The Ising ferromagnet in a field on the PtS net, from its Lee–Yang zeros

The infinite PtS net has sites A, B, C and D in each cell (r₁,r₂,r₃). The bonds are A–B, A–B(−1,0,0), A–D(0,0,−1), A–D(−1,0,−1), B–C, B–C(0,−1,0), C–D, C–D(0,1,0) and their translates, where a bare letter means cell 0. Relative to all spins up, each bond of unlike spins has weight u = e^(−2βJ) = 2/5, and each down spin z = e^(−2βh) = 1/3. Bound p = lim (ln Z)/N per site.

Bounds, including that on the zeros' angle, are rounded outwards (lower ones down, upper ones up). Gaps come from the printed numbers.

By Lee and Yang all zeros lie at z = e^(iθ), so p is the mean of g(x) = ½ ln(4/9 + (1/3)x) over x = 2 − 2cos θ in [0, 4], and g's derivatives alternate in sign. The cluster expansion p = Σ bₖzᵏ gives cₖ = ⟨cos kθ⟩ = −k bₖ, and then ⟨x⟩ = 2 − 2c₁, ⟨x²⟩ = 6 − 8c₁ + 2c₂, and so on.

A cell has four sites of coordination 4, eight bonds, no triangles and two four-rings. Expanding the density of down spins on Weitz's tree of self-avoiding walks gives:
b₁ = u⁴, so c₁ = −16/625
b₂ = 2u⁶ − (5/2)u⁸, so c₂ ≈ −0.01311
b₃ = 6u⁸ − 16u¹⁰ + (31/3)u¹², so c₃ ≈ −0.007283
b₄ = (1/2)u⁸ + 20u¹⁰ − 88u¹² + 120u¹⁴ − (211/4)u¹⁶, so c₄ ≈ −0.004992
b₅ = 4u¹⁰ + 67u¹² − 456u¹⁴ + 990u¹⁶ − 908u¹⁸ + (1516/5)u²⁰, so c₅ ≈ −0.003428
b₆ = 26u¹² + 204u¹⁴ − 2259u¹⁶ + (21104/3)u¹⁸ − 10110u²⁰ + 6986u²² − (11291/6)u²⁴, so c₆ ≈ −0.002386
The next cₖ are about −0.00172, −0.00126, −0.000940, −0.000714, −0.000550.

For k = 0, 1, …, the moments mₖ = ⟨xᵏ⟩ begin 1, 1282/625, 482702/78125, then about 20.6253, 72.2397, 260.169. The means of (4 − x)xᵏ begin 1218/625, 158298/78125, then about 4.08906, 10.2614, 28.7902. These means, and the rules and series below, use the unrounded cₖ.

A Gauss, Radau or Lobatto rule replaces the spectrum by a few weighted nodes with the same moments up to order K, fixing none, one or both ends of x's range as nodes. The others are the roots of a polynomial that is orthogonal under the weight which vanishes at those ends. The rule integrates a Hermite interpolant of g, whose remainder has one sign, so rules with a node at 0 give lower bounds and the others upper bounds.
K = 1: Lobatto gives (609/1250) g(0) + (641/1250) g(4) ≈ −0.19754 + 0.14752, so p ≥ −0.051.
   Gauss gives g(1282/625), so p ≤ 0.061.
K = 2: Radau gives 0.31903 g(0) + 0.6810 g(3.012) ≈ −0.1294 + 0.1262, so p ≥ −0.004.
   Radau gives 0.65832 g(1.0397) + (873/2555) g(4) ≈ −0.0772 + 0.0983, so p ≤ 0.022.
K = 3: Lobatto gives 0.2362 g(0) + 0.50659 g(2.0181) + 0.257213 g(4) ≈ −0.09577 + 0.02806 + 0.07400, so p ≥ 0.0062.
   Gauss, from the roots of x² − 4.034045x + 2.096048, gives 0.4878 g(0.6126) + 0.512168 g(3.42142) ≈ −0.10558 + 0.11794, so p ≤ 0.0124.
K = 4: Radau, from the roots of x² − 5.0205x + 5.0675, gives 0.1871 g(0) + 0.40172 g(1.3995) + 0.4112 g(3.621) ≈ −0.0759 − 0.0187 + 0.1031, so p ≥ 0.0085.
   Radau, from the roots of x² − 3.032x + 1.054, gives 0.38627 g(0.4005) + 0.40796 g(2.631) + 0.20577 g(4) ≈ −0.1059 + 0.0569 + 0.0592, so p ≤ 0.0102.

Gaps are relative to the last row's midpoint, p ≈ 0.00937, and K = 9 is skipped.
K | p ≥ | p ≤ | gap/p
5 | 0.00914 | 0.00960 | 4.9%
6 | 0.00930 | 0.00944 | 1.5%
7 | 0.009351 | 0.009389 | 0.41%
8 | 0.009364 | 0.009376 | 0.13%
10 | 0.0093698 | 0.0093709 | 0.012%
11 | 0.00937019 | 0.00937050 | 0.0033%
These rules and 11 exact moments took 4 s. Up to K = 2 the lower rules don't beat the trivial p ≥ 0. The cluster expansion begins with about 0.008533 + 0.0007282 + 8.992×10⁻⁵ + 1.541×10⁻⁵ ≈ 0.009367. Over a range of z, until the bounds grow wide, K = 8 gives:
z | p ≥ | p ≤
1/10 | 0.002628 | 0.002629
1/4 | 0.006852 | 0.006854
1/3 | 0.009364 | 0.009376
1/2 | 0.01463 | 0.01506

The magnetization is M = ⟨(8/9)/(4/9 + (1/3)x)⟩. That function's derivatives have the opposite signs, so the K = 11 rules swap sides and give 0.9793173 ≤ M ≤ 0.9793248. The lowest node of the upper rule for p, x = 0.0712, proves that zeros come within 0.268 radians of z = 1.